Certified bond orders and spin correlations of a Möbius ladder with 5 rungs in the Hubbard model

The 10 sites have one orbital each, and the 15 bonds are 1–2–…–10, 1–6, 1–10, 2–7, 3–8, 4–9 and 5–10. The Hamiltonian is H = −t Σ hᵢⱼ + U Σ nᵢ↑nᵢ↓, where hᵢⱼ = Σσ (c†ᵢσ cⱼσ + h.c.) hops along a bond. Here t = 1 and U = 4, so energies are in units of t.

Consider the lowest state of this finite lattice model with six electrons and total spin S = Sᶻ = 0, or the equal mixture if there are several. We bound its expectation values of seven local operators X, such as h₁₆, n₁↑n₁↓ and S₁·S₆. A bond's order is ⟨hᵢⱼ⟩/2.

Bounds are rounded outwards (lower ones down, upper ones up). Ratios and percentages come from the printed numbers.

The one-electron levels are ±3, ±1.618 (twice) and ±0.618 (twice), so six free electrons close a shell below a gap of 1.000. A Lanczos vector of spin 0 over 14,400 determinants shows that the lowest singlet has ⟨H⟩ ≤ −10.1905, against −9.0344 for the best determinant found, a correlation energy of 1.1561. So that singlet's ⟨X⟩ lies between the least and greatest values over all moments that obey its ceiling on ⟨H⟩, make ⟨A†B⟩ a positive semidefinite matrix, and have ⟨A†Z⟩ = 0 for Z = Σnᵢ − 6 and the total Sᶻ and S⁺. They are also invariant under spin rotations and the 20 permutations of the sites that preserve H. A and B run over 1, cᵢσ, nᵢ, nᵢ↑nᵢ↓, cᵢ↑cᵢ↓ and the spins Sᵢ and the families below, together with adjoints, spin-rotated images and i ↔ j.

level | added | moments | ⟨H⟩ ≥ | room under the ceiling | room/correlation energy | seconds for all X
1 | nᵢ↓cᵢ↑ on the 10 sites | 42 | −10.9821 | 0.7916 | 68% | 0.7
2 | Sᶻᵢcⱼ↑ + S⁻ᵢcⱼ↓ on the 15 bonds; Sᶻᵢcₖ↑ + S⁻ᵢcₖ↓ on the 20 pairs i, k two bonds apart | 210 | −10.3590 | 0.1685 | 15% | 4.2
3 | c†ⱼ↓cᵢ↑cᵢ↓ on the 15 bonds; nᵢcⱼ↑ on the 15 bonds; c†ᵢσ cⱼσ′ and cᵢσ cⱼσ′ on the 15 bonds | 520 | −10.3210 | 0.1305 | 11% | 20
4 | stationarity conditions, ⟨[H, A†B]⟩ = 0, true of any eigenstate, for A and B of the form cᵢ↑ or nᵢ↓cᵢ↑ | 520 | −10.3206 | 0.1301 | 11% | 20

Each end of each interval on ⟨X⟩ has its own verified certificate.

X | free electrons | level 1 | level 2 | level 3 | level 4 | symmetry-averaged trial state
h₁₂ | 0.647 | [0.50, 0.84] | [0.591, 0.715] | [0.602, 0.706] | [0.611, 0.702] | 0.632
h₁₆ | 1.200 | [0.41, 1.21] | [0.78, 1.13] | [0.808, 1.111] | [0.828, 1.083] | 1.043
h₁₆ − h₁₂ | 0.553 | [−0.43, 0.70] | [0.07, 0.51] | [0.110, 0.487] | [0.128, 0.467] | 0.411
n₁↑n₁↓ | 0.090 | [0.000, 0.054] | [0.014, 0.046] | [0.0162, 0.0446] | [0.0224, 0.0367] | 0.0335
S₁·S₂ | −0.039 | [−0.45, 0.37] | [−0.095, 0.008] | [−0.082, 0.001] | [−0.080, 0.000] | −0.028
S₁·S₃ | −0.006 | [−0.37, 0.45] | [−0.073, 0.043] | [−0.057, 0.035] | [−0.057, 0.035] | −0.004
S₁·S₆ | −0.135 | [−0.45, 0.45] | [−0.242, −0.093] | [−0.221, −0.106] | [−0.214, −0.109] | −0.192

Level 1 proves that the interaction lowers ⟨n₁↑n₁↓⟩. Level 2 proves that ⟨h₁₆⟩ > ⟨h₁₂⟩. No level proves that the interaction lowers ⟨S₁·S₆⟩ or that the interaction raises ⟨S₁·S₂⟩, as in the trial state. Subtracting level 4's intervals of h₁₆ and h₁₂ would give [0.126, 0.472], 1.02 times as wide as bounding the difference itself. Stationarity narrows the intervals by 0% for S₁·S₃ up to 50% for n₁↑n₁↓.

A worse trial state raises the ceiling. At level 3 the interval for h₁₂ then grows like this:

ceiling raised by | room | interval | width/√room
0 | 0.1305 | [0.602, 0.706] | 0.29
0.1 | 0.2305 | [0.582, 0.725] | 0.30
0.4 | 0.5305 | [0.535, 0.769] | 0.32
2 | 2.1305 | [0.341, 0.915] | 0.39

From the first row to the third, the width goes as the room to the power 0.58.